Ising model on the fcc lattice, with J₁, J₂ and h

The infinite fcc lattice consists of the integer points (x, y, z) with x + y + z even, with metric R² = x² + y² + z². Each site has a spin σ = ±1, and H = Σ J σᵢσⱼ − Σ h σᵢ, counting each pair once, with couplings labelled by symmetry class.

class | R² | example | pairs per site
1 | 2 | (0,0,0) to (1,1,0) | 6
2 | 4 | (0,0,0) to (2,0,0) | 3

Bound the ground-state energy per site, E₀, for (J₁, J₂, h) = (4, 1, 1), (3, 2, 6), (3, 2, 15), (3, 2, 36), (3, 1, 18), (3, 1, 26), (1, −1, 7), (4, −1, 1) and (−4, 1, 2).

With spatial averages M = ⟨σ⟩ and C = ⟨σᵢσⱼ⟩, the energy per site is E = 6J₁C₁ + 3J₂C₂ − hM. An inequality that holds in every state of a small cluster can be averaged over all the cluster's symmetry images. That makes it a linear constraint on these moments in any configuration, periodic or not. Below, a, b, c, … are the values on a cluster's sites, in order, and brackets give the classes of their pairs. Each step adds a constraint that the last optimum violates, and minimizes E again. The steps were picked from a wider search, with the final certificate known.

For (4, 1, 1), E = −M + 24C₁ + 3C₂. Term by term, E ≥ −28 at the moments (M, C₁, C₂) = (1, −1, −1).
On the pair a (0,0,0), b (2,0,0) [in class 2], L₁ = ⟨(1−a)(1−b)⟩ = 1 − 2M + C₂ ≥ 0. It was −2 at the last optimum; now linear programming gives E ≥ −27 at (0, −1, −1).
On the equilateral triangle a (0,0,0), b (1,1,0), c (1,0,1) [all pairs in class 1], ⟨(a+b+c)²⟩ = 3 + 6C₁ ≥ 1, as the sum is odd, so L₂ = 1 + 3C₁ ≥ 0. It was −2; now E ≥ −11 at (0, −1/3, −1).
On (0,0,0), (2,0,0), (1,1,0) [ac, bc in class 1; ab in 2], (a+b+c)² ≥ 1 gives L₃ = 1 + 2C₁ + C₂ ≥ 0. It was −2/3; now E ≥ −28/3 at (1/3, −1/3, −1/3).
On the regular tetrahedron a (0,0,0), b (1,1,0), c (1,0,1), d (0,1,1) [all pairs in class 1], ⟨(a+b+c+d−1)²⟩ = 5 − 8M + 12C₁ ≥ 1, so L₄ = 1 − 2M + 3C₁ ≥ 0. It was −2/3; now E ≥ −9 at (0, −1/3, −1/3).
On a (1,−1,0), b (0,0,0), c (2,0,0), d (1,1,0), e (1,0,1) [ab, ac, ae, bd, be, cd, ce, de in 1; ad, bc in 2], ⟨(a+b+c+d+e)²⟩ = 5 + 16C₁ + 4C₂ ≥ 1, so L₅ = 1 + 4C₁ + C₂ ≥ 0. It was −2/3; now E ≥ −7 at (0, −1/3, 1/3).
The certificate is E + 7 = (7/2)L₂ + (1/2)L₄ + 3L₅, in which no term is negative. From above, a search of periodic cells suggests σ = −1 only where 2x + z ≡ 0, 1 mod 4 (4-site cell, chalcopyrite-like order). Per cell 16 of 24 and 4 of 12 pairs are antiparallel, which matches the optimum, so E₀ = −7.
Relative to the ordering energy (a uniformly random configuration’s energy minus this one’s), 7, the gap went 300%, 286%, 57%, 33%, 29%, 0, and dropping one constraint reopens it to 25% (L₂), 9.5% (L₄) or 29% (L₅). For general couplings the multipliers are (4J₁ − 8J₂ − h)/2 on L₂, h/2 on L₄ and 3J₂ on L₅. Varying h alone, the proof holds for 0 ≤ h ≤ 8.

For (3, 2, 6), E = −6M + 18C₁ + 6C₂. With L₁ to L₅, E ≥ −48/7 at (2/7, −1/7, −3/7).
On the square a (1,−1,0), b (0,0,0), c (2,0,0), d (1,1,0) [ab, ac, bd, cd in 1; ad, bc in 2], ⟨(a+b+c+d−1)²⟩ = 5 − 8M + 8C₁ + 4C₂ ≥ 1, so L₆ = 1 − 2M + 2C₁ + C₂ ≥ 0. It was −2/7; now E ≥ −6 at (1/5, −1/5, −1/5).
The certificate is E + 6 = 3L₅ + 3L₆. Take σ = −1 only where x + y − z ≡ 0 mod 4 (2-site cell, L1₁ order). Per cell 6 of 12 and 6 of 6 pairs are antiparallel, and the moments are (0, 0, −1), so E₀ = −6.
Relative to the ordering energy, 6, the gap went 14%, 0, and dropping one constraint reopens it to 33% (L₅) or 14% (L₆). The simpler choice of σ = +1 everywhere has moments (1, 1, 1), so the certificate's nonzero terms are L₅ = 6 and L₆ = 2, and it lies 3·6 + 3·2 = 24 above the lower bound.

For (3, 2, 15), E = −15M + 18C₁ + 6C₂. With L₁ to L₆, E ≥ −39/5 at (1/5, −1/5, −1/5).
On the regular octahedron a (1,0,−1), b (1,−1,0), c (0,0,0), d (2,0,0), e (1,1,0), f (1,0,1) [ab, ac, ad, ae, bc, bd, bf, ce, cf, de, df, ef in 1; af, be, cd in 2], ⟨(a+b+c+d+e+f−1)²⟩ = 7 − 12M + 24C₁ + 6C₂ ≥ 1, so L₇ = 1 − 2M + 4C₁ + C₂ ≥ 0. It was −2/5; now E ≥ −15/2 at (1/2, 0, 0).
On the sites of L₅, ⟨(a+b+c+d+e−2)²⟩ = 9 − 20M + 16C₁ + 4C₂ ≥ 1, so L₈ = 2 − 5M + 4C₁ + C₂ ≥ 0. It was −1/2; now E ≥ −7 at (1/3, 0, −1/3).
The certificate is E + 7 = (3/2)L₁ + (7/2)L₇ + L₈. Take σ = −1 only where 3x + 5y − z ≡ 0, 4 mod 12 (6-site cell). Per cell 18 of 36 and 12 of 18 pairs are antiparallel, which matches the optimum, so E₀ = −7.
Relative to the ordering energy, 7, the gap went 11%, 7.1%, 0, and dropping one constraint reopens it to 11% (L₇) or 7.1% (L₈). Dropping just L₁ costs nothing. For general couplings the multipliers are (6J₂ − 3J₁)/2 on L₁, (9J₁ + 12J₂ − 2h)/6 on L₇ and (h − 6J₂)/3 on L₈. Varying J₂ alone, the proof holds for 3/2 ≤ J₂ ≤ 5/2. Below 3/2 the structure is beaten by σ = −1 only where x − z ≡ 0 mod 3 (3-site cell), with moments (1/3, −1/9, 1/9). Above 5/2 it is beaten by σ = −1 only where x + y − z ≡ 0 mod 4 (2-site cell, L1₁ order), with moments (0, 0, −1).

For (3, 2, 36), E = −36M + 18C₁ + 6C₂. With L₁ to L₈, E ≥ −21 at (1, 1/2, 1).
On (0,0,0), (1,1,0) [in class 1], L₉ = ⟨(1−a)(1−b)⟩ = 1 − 2M + C₁ ≥ 0. It was −1/2; now E ≥ −84/5 at (3/5, 1/5, 1/5).
On the sites of L₇, ⟨(a+b+c+d+e+f−3)²⟩ = 15 − 36M + 24C₁ + 6C₂ ≥ 1, so L₁₀ = 7 − 18M + 12C₁ + 3C₂ ≥ 0. It was −4/5; now E ≥ −16 at (2/3, 1/3, 1/3).
The certificate is E + 16 = 3L₁ + 6L₉ + L₁₀. Take σ = −1 only where 3x + 5y − z ≡ 0 mod 12 (6-site cell). Per cell 12 of 36 and 6 of 18 pairs are antiparallel, which matches the optimum, so E₀ = −16.
Relative to the ordering energy, 16, the gap went 31%, 5.0%, 0, and dropping one constraint reopens it to 25% (L₁), 13% (L₉) or 5.0% (L₁₀). As M = 2/3 − (1/4)L₁ − L₉ + (1/12)L₁₀, any configuration within ε of E₀ has 2/3 − (1/6)ε ≤ M ≤ 2/3 + (1/12)ε.

For (3, 1, 18), E = −18M + 18C₁ + 3C₂. With L₁ to L₁₀, E ≥ −23/3 at (1/3, −1/9, 1/9).
The certificate is E + 23/3 = 2L₄ + L₇ + (2/3)L₁₀. Take σ = −1 only where x − z ≡ 0 mod 3 (3-site cell). Per cell 10 of 18 and 4 of 9 pairs are antiparallel, which matches the optimum, so E₀ = −23/3.
Relative to the ordering energy, 23/3, dropping one constraint reopens the gap to 17% (L₄) or 1.7% (L₇). Dropping just L₁₀ costs nothing. As C₂ = 1/9 − (4/3)L₄ + (5/6)L₇ + (1/18)L₁₀, any configuration within ε of E₀ has 1/9 − (2/3)ε ≤ C₂ ≤ 1/9 + (5/6)ε.

For (3, 1, 26), E = −26M + 18C₁ + 3C₂. With L₁ to L₁₀, E ≥ −11 at (1/2, 0, 2/3).
The certificate is E + 11 = L₄ + 3L₉ + L₁₀. Take σ = −1 only where 2x + z ≡ 0 mod 4 (4-site cell, D0₂₂ order). Per cell 12 of 24 and 2 of 12 pairs are antiparallel, which matches the optimum, so E₀ = −11.
Relative to the ordering energy, 11, dropping one constraint reopens the gap to 6.1% (L₄), 3.6% (L₉) or 4.5% (L₁₀). The simpler choice of σ = −1 only where x − z ≡ 0 mod 3 (3-site cell) has moments (1/3, −1/9, 1/9), so the certificate's nonzero term is L₉ = 2/9, and it lies 3·(2/9) = 2/3 above the lower bound.

For (1, −1, 7), E = −7M + 6C₁ − 3C₂. With L₁ to L₁₀, E ≥ −13/2 at (1/2, 0, 1).
The certificate is E + 13/2 = (5/4)L₄ + (9/4)L₉ + 3(1 − C₂). Take σ = −1 only at (0,0,0), with periods (2,0,0), (0,2,0), (0,0,2) (4-site cell, L1₂ order). Per cell 12 of 24 and 0 of 12 pairs are antiparallel, which matches the optimum, so E₀ = −13/2.
Relative to the ordering energy, 13/2, dropping one constraint reopens the gap to 13% (L₄) or 4.6% (L₉). For general couplings the multipliers are (12J₁ − h)/4 on L₄, (3h − 12J₁)/4 on L₉ and −3J₂ on (1 − C₂). Varying h alone, the proof holds for 4 ≤ h ≤ 12. Below 4 the structure is beaten by σ = −1 only where y ≡ 0 mod 2 (2-site cell, L1₀ order), with moments (0, −1/3, 1). Above 12 it is beaten by σ = +1 everywhere, with moments (1, 1, 1).

For (4, −1, 1), E = −M + 24C₁ − 3C₂. With L₁ to L₁₀, E ≥ −11 at (0, −1/3, 1).
The certificate is E + 11 = (15/2)L₂ + (1/2)L₄ + 3(1 − C₂). Take σ = −1 only where y ≡ 0 mod 2 (2-site cell, L1₀ order). Per cell 8 of 12 and 0 of 6 pairs are antiparallel, which matches the optimum, so E₀ = −11.
Relative to the ordering energy, 11, dropping one constraint reopens the gap to 34% (L₂) or 3.0% (L₄). As M = (1/2)L₂ − (1/2)L₄, any configuration within ε of E₀ has −ε ≤ M ≤ (1/15)ε.

For (−4, 1, 2), E = −2M − 24C₁ + 3C₂. With L₁ to L₁₀, E ≥ −27 at (0, 1, −1).
On the sites of L₃, (a+b−c)² ≥ 1 gives L₁₁ = 1 − 2C₁ + C₂ ≥ 0. It was −2; now E ≥ −23 at (1, 1, 1).
The certificate is E + 23 = L₁ + 2L₁₁ + 20(1 − C₁). Take σ = +1 everywhere. Per cell 0 of 6 and 0 of 3 pairs are antiparallel, which matches the optimum, so E₀ = −23.
Relative to the ordering energy, 23, the gap went 17%, 0, and dropping one constraint reopens it to 17% (L₁₁). Dropping just L₁ costs nothing. For general couplings the multipliers are h/2 on L₁, (6J₂ − h)/2 on L₁₁ and h − 6J₁ − 6J₂ on (1 − C₁). Varying h alone, the proof holds for 0 ≤ h ≤ 6.

The searches whose results were kept took 0.03 s, with candidate clusters and inequalities already listed.